Thermal correlation of the spin-½ XY antiferromagnet on the hyperhoneycomb lattice at T = 5

The infinite hyperhoneycomb lattice has sites A, B, C and D in each cell (x,y,z). The bonds are A–B, A–B(0,−1,0), A–D(0,0,−1), B–C, C–D, C–D(−1,0,0) and their translates, where a bare letter means cell 0. Each site has Pauli matrices X, Y, Z, and H is the sum of XᵢXⱼ + YᵢYⱼ over bonds. Bound ⟨X₁X₂⟩, where spin 1 is on A and spin 2 is on B, in any equilibrium state at temperature T = 5 that has all of H's symmetries.

Bounds are rounded outwards (lower ones down, upper ones up), unless marked "about". Gaps come from the printed numbers.

In equilibrium no local operator a can lower the free energy, which gives the energy–entropy balance ⟨a†[H,a]⟩/T ≥ ⟨a†a⟩ ln(⟨a†a⟩/⟨aa†⟩). The right side is convex, and so at least its tangent (1 + t)⟨a†a⟩ − c⟨aa†⟩ whenever c ≥ eᵗ.

Number the nearby sites 3 = B(0,−1,0), 4 = D(0,0,−1), 5 = A(0,1,0), 6 = C. Then [H, X₁] = −2iZ₁Y₂ − 2iZ₁Y₃ − 2iZ₁Y₄ and [H, Z₁] = −2iY₁X₂ + 2iX₁Y₂ − 2iY₁X₃ + 2iX₁Y₃ − 2iY₁X₄ + 2iX₁Y₄, and so on. Symmetry, with complex conjugation, reduces the averages needed below to m₁ = ⟨X₁X₂⟩, m₂ = ⟨Z₁Z₂⟩, m₃ = ⟨X₁X₄⟩, m₄ = ⟨X₂X₃⟩ and m₅ = ⟨X₂X₄⟩. Each inequality is scaled to whole numbers.

For a lower bound:
a = X₂ − X₁ − iY₁Z₂ + iZ₁Y₂ has ⟨a†a⟩ = 4 − 8m₁ − 4m₂, ⟨aa†⟩ = 4 + 4m₂ and ⟨a†[H,a]⟩ = 8 − 32m₁ − 8m₂ − 16m₃ + 16m₄ + 16m₅, and with t = 3/2, c = 9/2 gives 12 + 17m₁ + 33m₂ − 4m₃ + 4m₄ + 4m₅ ≥ 0.
a = Z₂ − iX₁Y₂ + iY₁X₂ − Z₁ has ⟨a†a⟩ = 4 − 8m₁ − 4m₂, ⟨aa†⟩ = 4 + 8m₁ − 4m₂ and ⟨a†[H,a]⟩ = 16 − 48m₁ − 16m₂ − 16m₃ + 16m₄ + 16m₅, and with t = 3/2, c = 9/2 gives 7 + 29m₁ − 7m₂ − 2m₃ + 2m₄ + 2m₅ ≥ 0.
Added with weights 1, 5, these make 47 + 162m₁ − 2m₂ − 14m₃ + 14m₄ + 14m₅ ≥ 0. As no m exceeds 1 in size, m₁ ≥ −91/162, about −0.562.

For an upper bound:
a = X₁X₂ + Y₁Y₂ + Z₁Z₂ has ⟨a†a⟩ = 3 − 4m₁ − 2m₂, ⟨aa†⟩ = 3 − 4m₁ − 2m₂ and ⟨a†[H,a]⟩ = −16m₁ − 16m₃ + 16m₄ + 16m₅, and with t = 0, c = 1 gives −m₁ − m₃ + m₄ + m₅ ≥ 0.
a = X₂ − X₁ + iY₁Z₂ − iZ₁Y₂ has ⟨a†a⟩ = 4 + 4m₂, ⟨aa†⟩ = 4 − 8m₁ − 4m₂ and ⟨a†[H,a]⟩ = −8 − 16m₁ − 8m₂ − 16m₃, and with t = 1/4, c = 9/7 gives −51 − 472m₁ − 411m₂ − 112m₃ ≥ 0.
a = Z₂ + iX₁Y₂ − iY₁X₂ − Z₁ has ⟨a†a⟩ = 4 + 8m₁ − 4m₂, ⟨aa†⟩ = 4 − 8m₁ − 4m₂ and ⟨a†[H,a]⟩ = −16 − 48m₁ + 16m₂ − 16m₃ − 16m₄ − 16m₅, and with t = 1/2, c = 5/3 gives −19 − 262m₁ + 19m₂ − 24m₃ − 24m₄ − 24m₅ ≥ 0.
Added with weights 444, 1, 19, these make −412 − 5894m₁ − 50m₂ − 1012m₃ − 12m₄ − 12m₅ ≥ 0. As no m exceeds 1 in size, m₁ ≤ 337/2947, about 0.114.

Imposing this for every a on k connected sites, at 12 equally spaced t up to ±1.1, with stationarity and positive density matrices on k + 1 sites, is a semidefinite program. Gaps are relative to the size of a 14-site cluster's uncertified −0.19.
k | shapes of k sites | unknown averages | m₁ ≥ | m₁ ≤ | gap | time
1 | 1 | 4 | −1.000 | 0.504 | 792% | 0.08 s
2 | 2 | 8 | −0.391 | −0.064 | 172% | 0.2 s
3 | 2 | 62 | −0.314 | −0.107 | 109% | 0.9 s

At k = 3, the range is [−0.708, 0.708] without the balance inequalities, [−0.689, −0.097] with only the negative t, [−0.315, −0.091] with only the positive t, and [−0.337, −0.105] with four t up to ±0.9. Leaving out stationarity changes neither end by as much as 0.001. At other temperatures, with the t spaced to suit, it is [−0.056, −0.044] at T = 20, [−0.126, −0.076] at T = 10, [−0.628, −0.101] at T = 5/2 and [−0.693, −0.048] at T = 5/4.